Magnetization steps of spins 1/2 on a 16-site fragment of the honeycomb lattice

All 16 sites have spin s = 1/2. H = Σ J Sᵢ·Sⱼ over 17 bonds:
J = 1 on 1–2, 2–3, 2–5, 4–5, 4–6, 5–7, 6–9, 7–8, 7–10, 8–11, 9–10, 10–12, 11–13, 12–13, 12–15, 14–15, 15–16
Bound the lowest energy E(S) of each total spin. With M the total Sᶻ, which M are provably the ground state's in H − hM?

Bounds on E(S) are rounded outwards (lower ones down, upper ones up), and the largest ε is rounded up. Gaps, steps and percentages come from the printed numbers.

The polarized state has E(8) = 17×0.25 = 4.25. A magnon Σ uᵢS⁻ᵢ lowers this by ε if εuᵢ = Σⱼ J sⱼ(uᵢ − uⱼ). Here Σⱼ J sⱼ is 0.5 on {1,3,14,16}, 1.5 on {2,5,7,10,12,15} and 1 on {4,6,8,9,11,13}. The largest ε is just under 2.5998. Magnons are bosons whose hard cores and SᶻSᶻ repulsion (J > 0) only raise the energy, so E(8 − k) ≥ 4.25 − 2.5998k, and ε is the saturation field.

For S = 3, split H − (47/42)M into solvable pieces, whose minima add up to a lower bound. S(A) sums the spins on the sites A, and a ⊗ b → c gives the sizes of two spins and of their sum. M′ is a piece's own M:
  (11/21) S₄·S₅ − (11/21)M′ is least at 1/2 ⊗ 1/2 → 0: (11/21)×(−3/4) − (11/21)×0 = −11/28; likewise S₁₂·S₁₃
  (25/42) S₄·S₆ − (25/42)M′ is least at 1/2 ⊗ 1/2 → 0: (25/42)×(−3/4) − (25/42)×0 = −25/56; likewise S₁₁·S₁₃
  (4/21) S₅·S₇ − (4/21)M′ is least at 1/2 ⊗ 1/2 → 0: (4/21)×(−3/4) − (4/21)×0 = −1/7; likewise S₁₀·S₁₂
  (11/21) S₆·S₉ − (11/21)M′ is least at 1/2 ⊗ 1/2 → 0: (11/21)×(−3/4) − (11/21)×0 = −11/28; likewise S₈·S₁₁
  (25/42) S₇·S₈ − (25/42)M′ is least at 1/2 ⊗ 1/2 → 0: (25/42)×(−3/4) − (25/42)×0 = −25/56; likewise S₉·S₁₀
  (1/3) S₇·S₁₀ − (1/3)M′ is least at 1/2 ⊗ 1/2 → 0: (1/3)×(−3/4) − (1/3)×0 = −1/4
  (10/21) S₂·S(1,3) − (5/7)M′ is least at 1/2 ⊗ 1 → 1/2: (10/21)×(−1) − (5/7)×(1/2) = −5/6; likewise S₁₅·S(14,16)
  (11/21) S₂·S(1,3,5) − (17/42)M′ is least at 1/2 ⊗ 3/2 → 1: (11/21)×(−5/4) − (17/42)×1 = −89/84; likewise S₁₅·S(12,14,16)
  (10/21) S₅·S(2,4,7) is least at 1/2 ⊗ 3/2 → 1: (10/21)×(−5/4) = −25/42; likewise S₁₂·S(10,13,15)
  (17/42) S₆·S(4,9) is least at 1/2 ⊗ 1 → 1/2: (17/42)×(−1) = −17/42; likewise S₁₁·S(8,13)
  (1/3) S₇·S(5,8,10) is least at 1/2 ⊗ 3/2 → 1: (1/3)×(−5/4) = −5/12; likewise S₁₀·S(7,9,12)
  (1/14) S₈·S(7,11) is least at 1/2 ⊗ 1 → 1/2: (1/14)×(−1) = −1/14; likewise S₉·S(6,10)
Bonds in several pieces get their full J: 11/21 + 10/21 = 1 on 1–2, 2–5, 4–5; 25/42 + 17/42 = 1 on 4–6; 10/21 + 1/3 + 4/21 = 1 on 5–7; 11/21 + 17/42 + 1/14 = 1 on 6–9; 25/42 + 1/3 + 1/14 = 1 on 7–8; 3×1/3 = 1 on 7–10 (and bonds equivalent by symmetry). The pieces' fields total 5/7 + 17/42 = 47/42 on 1, 2, 3, 14, 15, 16; 25/42 + 11/21 = 47/42 on 4, 6, 8, 9, 11, 13; 11/21 + 17/42 + 4/21 = 47/42 on 5, 12; 25/42 + 1/3 + 4/21 = 47/42 on 7, 10. The sum is −2×11/28 − 2×25/56 − 2×1/7 − 2×11/28 − 2×25/56 − 1/4 − 2×5/6 − 2×89/84 − 2×25/42 − 2×17/42 − 2×5/12 − 2×1/14 = −895/84, so at M = S, E(S) ≥ −895/84 + (47/42)S.

A moment bound minimizes ⟨H⟩ requiring only ⟨O†O⟩ ≥ 0 for spin polynomials O of a given degree, and that S² acts as S(S+1) in the moments used. From degree 2 it also uses two facts about a sector's lowest state: ⟨[H, Sᵢ·Sⱼ×Sₖ]⟩ = 0, and ⟨[O, [H, O]]⟩ ≥ 0 for O = Σ c Sᵢ·Sⱼ. At S = 3 the sizes are 50 (<0.1 s) and 1741 (5 s) moments. Certified bounds on E(S), with the pieces retuned for each S:
S | multiplets | magnons ≥ | pieces ≥ | degree 1 ≥ | degree 2 ≥ | trial ≤
7 | 15 | 1.650 | 1.416 | −6.831 | 1.650 | 1.651
6 | 104 | −0.950 | −1.417 | −8.621 | −0.725 | −0.661
5 | 440 | −3.550 | −3.650 | −10.083 | −2.723 | −2.567
4 | 1260 | −6.150 | −5.639 | −11.204 | −4.434 | −4.232
3 | 2548 | −8.749 | −7.298 | −11.979 | −5.825 | −5.669
2 | 3640 | −11.349 | −7.750 | −12.434 | −6.688 | −6.567
1 | 3432 | −13.949 | −7.750 | −12.659 | −7.014 | −6.975
0 | 1430 | −16.549 | −7.750 | −12.751 | −7.034 | −7.000

Relative to the spectrum's width, about 4.25 + 7 = 11.25, the worst gaps to the trial energies are 85% for magnons (at S = 0), 14% for pieces (at S = 3), 75% for degree 1 (at S = 7) and 1.8% for degree 2 (at S = 4).

M = S is lowest wherever its trial energy − hS is below the lower bound − hS′ of every other spin S′. That proves these steps below saturation:
  M = 1 between h = −6.975 + 7.034 = 0.059 and −6.688 + 6.975 = 0.287
  M = 2 between h = −6.567 + 7.014 = 0.447 and −5.825 + 6.567 = 0.742
  M = 3 between h = −5.669 + 6.688 = 1.019 and −4.434 + 5.669 = 1.235
  M = 6 between h = −0.661 + 2.723 = 2.062 and 1.65 + 0.661 = 2.311
  M = 7 between h = 1.651 + 0.725 = 2.376 and 4.25 − 1.651 = 2.599
The widest of these, at 1/4 of the full M, spans 11% of the saturation field. The table leaves M = 0, 4 and 5 undecided. The graph is bipartite, so Lieb–Mattis gives S = 0 at h = 0 without any numerics.